7 particles with the Yukawa repulsion exp(−2r)/r in a periodic 2D cell

7 identical classical particles lie in a periodic cell of area 7, which is a √3 : 2 rectangle. They and their images interact by v(r) = exp(−2r)/r. Enclose e₀, the least value of the energy per particle e.

Bounds, including those on the frustration, are rounded outwards (lower ones down, upper ones up). Gaps come from the printed bounds.

The edges are 2.462, 2.843, and the wave exp(2πik·x) with indices (n₁ n₂) has k² = q/24.249, where q = 4n₁² + 3n₂². Take Ewald's split v = s + w with s = ∫ exp(−τr²) exp(−1/τ) dτ/√(πτ) over τ > π, and let a hat denote the Fourier transform. Then e = b + ½ Σ s(r) + ½ Σ m ŵ(k). The first sum is over a particle's partners and images, averaged over particles, and the second over k ≠ 0, with m = |Σ exp(2πik·x)|²/49. The constant is b = [ŵ(0) − w(0)]/2 = 0.36505. Both sums are nonnegative, so e₀ ≥ 0.3650.

A Bravais lattice fits if its reciprocal basis has integer indices with determinant ±7. The best found are:
basis | q | first three r (partners) | ½ Σ s | ½ Σ m ŵ | e, at most
(2 −1) (1 3) | 19, 31 | 0.885 (2), 1.131 (2), 1.407 (2) | 0.0269 | 0.0226 | 0.4146
(1 2) (3 −1) | 16, 39 | 0.812 (2), 1.268 (2), 1.332 (2) | 0.0419 | 0.0342 | 0.4412
(1 1) (3 −4) | 7, 84 | 0.537 (2), 1.075 (2), 1.612 (2) | 0.2775 | 0.1926 | 0.836
(1 0) (0 7) | 4, 147 | 0.406 (2), 0.812 (2), 1.218 (2) | 0.69 | 0.41 | 1.47
The best of 304 numerical descents is lower by 0.0070. Its fractional coordinates are about (0 0), (0.24 0.24), (0.28 0.76), (0.54 0.47), (0.62 0.12), (0.7 0.77), (0.96 0.48). A particle's nearest partners average 0.29 at 0.91, 1.43 at 0.96–0.97, 1.14 at 1.00–1.01, 1.14 at 1.05–1.06, 0.29 at 1.10 and 0.57 at 1.33, and its verified energy gives e₀ ≤ 0.4076.

Following Delsarte and Yudin, move a function g(x) = Σ g_k cos(2πk·x)/7 from the first sum to the second. Both stay nonnegative if g lies below s summed over images and g_k ≥ −ŵ(k), and the bound rises by [g₀ − g(0)]/2. Linear programs find g, and Taylor bounds on boxes prove the inequality. Gaps are relative to the 0.0426 between b and the upper bound. Unused waves have g_k = 0, so their ½ Σ m ŵ is dropped, which is listed for the best trial on the same scale. The relaxed (dual) optimum can give an unused wave an impossible m ≤ −0.002, and the first with k² < 5.5 is named.
q up to | waves | lower bound | gap | dropped | violated | seconds
7 | 8 | 0.3775 | 71% | 43% | m(0 2) = −0.20 | 0.1
16 | 16 | 0.3818 | 61% | 25% | m(2 3) = −0.081 | 0.2
27 | 22 | 0.3889 | 44% | 17% | m(2 3) = −0.080 | 0.2
52 | 50 | 0.3982 | 22% | under 0.1% | m(2 4) = −0.27 | 0.1
79 | 74 | 0.3985 | 21% | under 0.1% | m(5 0) = −0.12 | 0.3
112 | 110 | 0.3985 | 21% | under 0.1% | – | 0.3
So 0.3985 ≤ e₀ ≤ 0.4076.

Some waves of the best certificate, with m averaged over those related by symmetry (uncertified; 0 means zero within the solvers' tolerance):
indices | number | q | k | ŵ | ŵ + g_k | m, relaxed | m, trial
(0 1) | 2 | 3 | 0.352 | 0.494 | 0.505 | 0 | 2×10⁻⁵
(1 0) | 2 | 4 | 0.406 | 0.380 | 0.383 | 0 | 0.00049
(1 1) | 4 | 7 | 0.537 | 0.188 | 0.176 | 0 | 0.0072
(0 2) | 2 | 12 | 0.703 | 0.0686 | 0.0559 | 0 | 9×10⁻⁵
(1 2) | 4 | 16 | 0.812 | 0.0330 | 0.0130 | 0 | 0.092
(2 0) | 2 | 16 | 0.812 | 0.0330 | 0.00505 | 0 | 0.038
(2 1) | 4 | 19 | 0.885 | 0.0195 | 0 | 0.17 | 0.065
(0 3) | 2 | 27 | 1.055 | 0.00520 | 0 | 0.48 | 0.23
(2 2) | 4 | 28 | 1.075 | 0.00443 | 0 | 0.50 | 0.62
(1 3) | 4 | 31 | 1.131 | 0.00276 | 0 | 0.28 | 0.15
(3 0) | 2 | 36 | 1.218 | 0.00127 | 0 | 0.064 | 0.36
(3 1) | 4 | 39 | 1.268 | 0.000801 | 0 | 0.36 | 0.13
Over all waves, and from unrounded values, the trial's ½ Σ (ŵ + g_k) m is 72% of the gap, with 29% from (1 1), and its pairs' s − g is the rest.

The infinite triangular crystal has e = 0.39354. This cell provably frustrates it, by between 0.0049 and 0.015 per particle.